Bounds from closed walks for the Hubbard model on a chain with hexagons and six sites per cell at n = 1

Spin-½ electrons move on an infinite one-dimensional lattice with sites A, B, C, D, E and F in each cell. Each cell's bonds, with the far end's cell offset in brackets, are of three types:
  α: A–C, with t = 1
  β: B–F, D–E, with t = 1
  γ: A–D, B–C, A–B(1), C–D(1), with t = 2
Coordination numbers are 3 for A, B, C and D, and 1 for E and F.

  H = −Σ_bonds t T_ij + Σ_sites U d_i,

with T_ij = Σ_σ (c†_iσ c_jσ + h.c.), n_i = n_i↑ + n_i↓ and d_i = n_i↑ n_i↓. Here U = 3. There is n = 1 electron per site, and e is the ground-state energy per site. What do closed walks prove about e and ⟨d⟩?

Bounds are rounded outwards (lower ones down, upper ones up). Gaps come from the printed bounds, as does the percentage after “at least”, which is rounded down.

The Langer–Mattis bound. The lattice is bipartite, so averaging over particle–hole conjugation makes every ⟨n_iσ⟩ = ½. Then b_iσ = (2n_i,−σ − 1)c_iσ has {b, b†} = 1 and ⟨{c, b†}⟩ = 0, so c and b obey Pauli's principle as two orbitals would. Since d = (c†b + b†c)/4 + n_σ/2, H is quadratic in them apart from U/4 per site, and a level ε of the hopping matrix gives the block [[ε, 0.375], [0.375, 0]] for each spin. Filling the negative levels gives
  e ≥ 0.75 − avg √(ε² + 0.5625),
where avg is the mean over that matrix's spectrum. The Fermi sea in a staggered magnetic field ±Δ has ⟨d_i⟩ = ¼ − m_i², m_i being its staggered shift of ⟨n_i↑⟩. With |U|m² ≥ 2Δm − Δ²/|U|,
  e ≤ 0.75 + Δ²/3 − avg √(ε² + Δ²).

At wave number k the levels solve ε⁶ − 19ε⁴ + (16 cos k)ε³ + (51 − 32 cos 2k)ε² − (16 cos k)ε − 1 = 0. Let w count the walks of j steps to each site, weighted by the product of their t. Then Σw², averaged over the start, is M_2j = avg ε^2j.
  From A (and likewise C), by j:
    1: 2 on D, B(1); 1 on C. Σw² = 9.
    2: 9 on A; 4 on C(−1), C(1); 2 on B, E, D(1), F(1). Σw² = 129.
    3: 28 on D, B(1); 17 on C; 8 on A(−1), B(−1), A(1), D(2); 2 on F, E(1). Σw² = 2121.
    4: 129 on A; 80 on C(−1), C(1); 52 on B, D(1); 28 on E, F(1); 16 on A(−2), D(−1), A(2), B(2); 8 on F(−1), E(2). Σw² = 37569.
    5: 446 on D, B(1); 337 on C; 216 on A(−1), A(1); 200 on B(−1), D(2); 52 on F, E(1); 48 on C(−2), C(2); 32 on D(−2), B(3); 16 on E(−1), F(2). Σw² = 697289.
  From B (and likewise D), by j:
    1: 2 on A(−1), C; 1 on F. Σw² = 9.
    2: 9 on B; 4 on D(−1), D(1); 2 on C(−1), A. Σw² = 121.
    3: 28 on A(−1), C; 9 on F; 8 on C(−2), D, A(1); 4 on B(−1), E(−1), B(1), E(1). Σw² = 1905.
    4: 121 on B; 76 on D(−1), D(1); 52 on C(−1), A; 16 on A(−2), B(−2), C(1), B(2); 8 on E; 4 on F(−1), F(1). Σw² = 32721.
    5: 446 on A(−1), C; 216 on D; 200 on C(−2), A(1); 140 on B(−1), B(1); 121 on F; 76 on E(−1), E(1); 32 on A(−3), D(−2), C(2), D(2); 16 on F(−2), F(2). Σw² = 594489.
  From E (and likewise F), by j:
    1: 1 on D. Σw² = 1.
    2: 2 on C(−1), A; 1 on E. Σw² = 9.
    3: 9 on D; 4 on B(−1), B(1); 2 on A(−1), C. Σw² = 121.
    4: 28 on C(−1), A; 9 on E; 8 on A(−2), B, C(1); 4 on D(−1), F(−1), D(1), F(1). Σw² = 1905.
    5: 121 on D; 76 on B(−1), B(1); 52 on A(−1), C; 16 on C(−2), D(−2), A(1), D(2); 8 on F; 4 on E(−1), E(1). Σw² = 32721.
    6: 446 on C(−1), A; 216 on B; 200 on A(−2), C(1); 140 on D(−1), D(1); 121 on E; 76 on F(−1), F(1); 32 on C(−3), B(−2), A(2), B(2); 16 on E(−2), E(2). Σw² = 594489.
Carried on to j = 6, this gives M_2 = (2 × 9 + 2 × 9 + 2 × 1)/6 = 19/3, M_4 = (2 × 129 + 2 × 121 + 2 × 9)/6 = 259/3, M_6 = (2 × 2121 + 2 × 1905 + 2 × 121)/6 = 4147/3, M_8 = (2 × 37569 + 2 × 32721 + 2 × 1905)/6 = 24065, M_10 = 1324499/3 and M_12 ≈ 8389000. Numbers marked ≈ are rounded from exact fractions, which the later steps use.

In x = ε², the square root has negative even derivatives and positive odd ones. So Gauss's quadrature overestimates its mean, and Radau's, with an extra node at x = 0, underestimates it.
  One Gauss node, at M_2: e ≥ 0.75 − √(19/3 + 0.5625) ≥ −1.8760.
  One Radau node, at M_4/M_2 = 259/19 with weight M_2²/M_4 = 361/777, and Δ = 1: 0.75 + 1/3 − (416/777) × 1 − (361/777)√(259/19 + 1) gives e ≤ −1.2292.
More nodes are zeros of the orthogonal polynomials P_(j+1) = εP_j − a_j P_(j−1), with a_j = 19/3, 416/57, 1098/247, 34903/4758, ≈4.7056, ≈5.5875. An equation with ≈ has rounded coefficients, and the nodes solve the exact one. Each sum is of weight × square root, and its bound is certified from unrounded values.
  Gauss, to M_6: 13x² − 235x + 366 = 0 at 1.72136 and 16.35556; 0.68485 × 1.51124 + 0.31515 × 4.11316 ≈ 2.33124, so e ≥ −1.5813.
  Radau, to M_8, Δ = 0.86: 366x² − 9301x + 46903 = 0 at 6.935722 and 18.476846; 0.417770 × 0.860000 + 0.383363 × 2.770437 + 0.198867 × 4.383657 ≈ 2.293130, so e ≤ −1.2965.
  Gauss, to M_10: 1837x³ − 55327x² + 391671x − 243365 = 0 at 0.68638, 9.86344 and 19.56830; 0.53637 × 1.11753 + 0.32017 × 3.22892 + 0.14346 × 4.48674 ≈ 2.27688, so e ≥ −1.5269.
  Radau, to M_12, Δ = 0.81: x³ − 35.706x² + 355.21x − 848.53 ≈ 0 at 3.49875, 12.00476 and 20.20215; 0.35254 × 0.81000 + 0.27716 × 2.03834 + 0.25828 × 3.55821 + 0.11202 × 4.56708 ≈ 2.28112, so e ≤ −1.3124.
Walks of 16 steps give −1.5130 ≤ e ≤ −1.3163, and of 24 steps give −1.5069 ≤ e ≤ −1.3182, and of 32 steps give −1.5061 ≤ e ≤ −1.3184, in <0.1 s. By Radau's rule the lower formula is at most −1.5058.

Anderson's bound instead spreads one cell of H − μN over equivalent terms of an operator h on the sites A0 B0 C0 A1 D1 E1, numbered from 1, and takes its lowest level over all particle numbers. Sites are named by position, so B1 is site B of cell 1. The best weights, at μ = 1.5, round to
  h = −T_13 − 2 T_56 − 1.92 T_23 − 4.09 T_35 − 1.99 T_45 − 0.05 d_1 + 5.72 d_3 + 0.33 d_4 + 0.39 d_2 + 5.61 d_5 + 6 d_6 + 0.02 n_1 − 2.86 n_3 − 0.16 n_4 − 0.19 n_2 − 2.81 n_5 − 3 n_6.
With 0, 1, 2, … electrons the lowest levels are about 0.00, −7.90, −14.15, −16.78, −18.04, −18.585, −18.587, −18.591, −18.04, −16.77, −14.15, −7.90, 0.00. The proved minimum gives e ≥ [−18.5914 + 1.5 × 6]/6 ≥ −1.5986. A separate certificate, not shown, has less rounded coefficients, and its own minimum over all particle numbers gives −1.5980.
Below, U varies, and the best bounds' gap is relative to |upper bound|.
U | Langer–Mattis | cluster | upper bound | gap
0.75 | −1.8393 | −1.9812 | −1.7871 | 2.9%
1.5 | −1.7123 | −1.8433 | −1.6205 | 5.7%
3 | −1.5061 | −1.5980 | −1.3184 | 14%
6 | −1.2003 | −1.2074 | −0.8906 | 35%
12 | −0.8266 | −0.7310 | −0.5028 | 45%
The cluster is better at U = 12. At large U the two formulas tend to −(38/3)/|U| and −(19/3)/|U|.

At U = 3, a matrix-product state of bond dimension 100 improves the upper bound to −1.4162, so at least 52% of the gap between the two 32-step bounds lies on the upper side. Thus −1.5061 ≤ e ≤ −1.4162. The lower bound comes from walks of 32 steps, by a separate certificate that is not shown. Since e is concave in U with slope ⟨d⟩, the chord to U = 12 gives ⟨d⟩ ≥ (−0.7310 + 1.4162)/9 ≥ 0.076, and that to U = 0.75 gives ⟨d⟩ ≤ (−1.4162 + 1.8393)/2.25 ≤ 0.189. Uncertified, the 32-step lower bound's slope is 0.123, and the best trial state has 0.151.